Two strictly correlated electrons in a dome-shaped cloud with a dome-shaped core

In continuous three-dimensional space, two electrons have a density ρ that is the sum of a part ∝ (1 − r²/4) for r < 2, holding 0.5, and a part ∝ (1 − r²/16)³ for r < 4, holding 1.5. Pairs at distance d repel with w = 1/d. V is the least mean repulsion of any plan, a joint distribution of the two positions with density ρ.

Bounds on the repulsion are rounded outwards (lower ones down, upper ones up). Gaps come from the printed numbers.

The distance is at most r₁ + r₂, with equality on opposite sides of the centre. Its mean is therefore at most ∫rρ = 0.5·1.25 + 1.5·1.96875 = 229/64, and as w is falling and convex, V ≥ w(∫rρ) ≥ 0.279. Placing the second electron at −r₁ gives V ≤ ∫ρ/(4r) ≤ 0.348. Convexity also makes it best to match small radii with large ones, since swapping partners brings two distances closer together whenever one pair has both larger radii. With N(r) the mean number within r, the optimal plan has N(r₁) = t and N(r₂) = 2 − t, for t uniform in (0, 1). The two radii meet at r = 1.72.

To bound its energy, cut t into K equal slices. Since w is convex, a pair's mean repulsion in a slice is at least w at its mean distance (Jensen), and at most the chord of w there, drawn across all distances that the positions' ranges allow (w at the least, if they are unbounded). For K = 5, with the chords from unrounded radii:
t | inner radius | outer radius | mean distance | repulsion ≥ | ≤
0 to 0.2 | 0 to 0.896 | 2.78 to 4.00 | 0.6636 + 3.073 | 0.2676 | 0.2894
0.2 to 0.4 | 0.896 to 1.16 | 2.44 to 2.78 | 1.04 + 2.60 | 0.2747 | 0.2766
0.4 to 0.6 | 1.16 to 1.36 | 2.17 to 2.44 | 1.264 + 2.304 | 0.2802 | 0.2816
0.6 to 0.8 | 1.36 to 1.54 | 1.92 to 2.17 | 1.455 + 2.041 | 0.2860 | 0.2872
0.8 to 1 | 1.54 to 1.72 | 1.72 to 1.92 | 1.633 + 1.818 | 0.2897 | 0.2907

Averaging over the slices, with the last upper bound standing for V in gap/V:
K | V ≥ | V ≤ | gap/V | time
1 | 0.279 | 0.393 | 41% | <0.01 s
2 | 0.2796 | 0.3074 | 9.9% | <0.01 s
5 | 0.27964 | 0.28510 | 2.0% | <0.01 s
20 | 0.27971 | 0.28023 | 0.19% | 0.02 s
100 | 0.279714 | 0.279751 | 0.013% | 0.09 s
500 | 0.27971474 | 0.27971747 | 0.00098% | 0.4 s

The dual certificate is the Kantorovich potential u, with u′(r) = w′(r + f), where f is the partner's radius, and u(∞) = 0. Then u(r₁) + u(r₂) − w(d) is greatest on the plan, where it equals 0.546, so V = ∫ρu − 0.546. Uncertified values:
r | N(r) | f | w(r + f) | u(r) | u(f)
0.32 | 0.010 | 3.50 | 0.262 | 0.525 | 0.283
0.55 | 0.050 | 3.21 | 0.266 | 0.509 | 0.303
0.81 | 0.151 | 2.89 | 0.270 | 0.490 | 0.326
1 | 0.270 | 2.65 | 0.274 | 0.476 | 0.344
1.2 | 0.437 | 2.39 | 0.279 | 0.461 | 0.364
1.4 | 0.640 | 2.12 | 0.284 | 0.445 | 0.385
1.5 | 0.750 | 1.976 | 0.288 | 0.437 | 0.397
1.6 | 0.863 | 1.85 | 0.290 | 0.428 | 0.407
1.8 | 1.083 | 1.65 | 0.290 | 0.412 | 0.424
2 | 1.269 | 1.48 | 0.287 | 0.395 | 0.438
2.4 | 1.570 | 1.193 | 0.278 | 0.363 | 0.461
2.9 | 1.853 | 0.803 | 0.270 | 0.325 | 0.491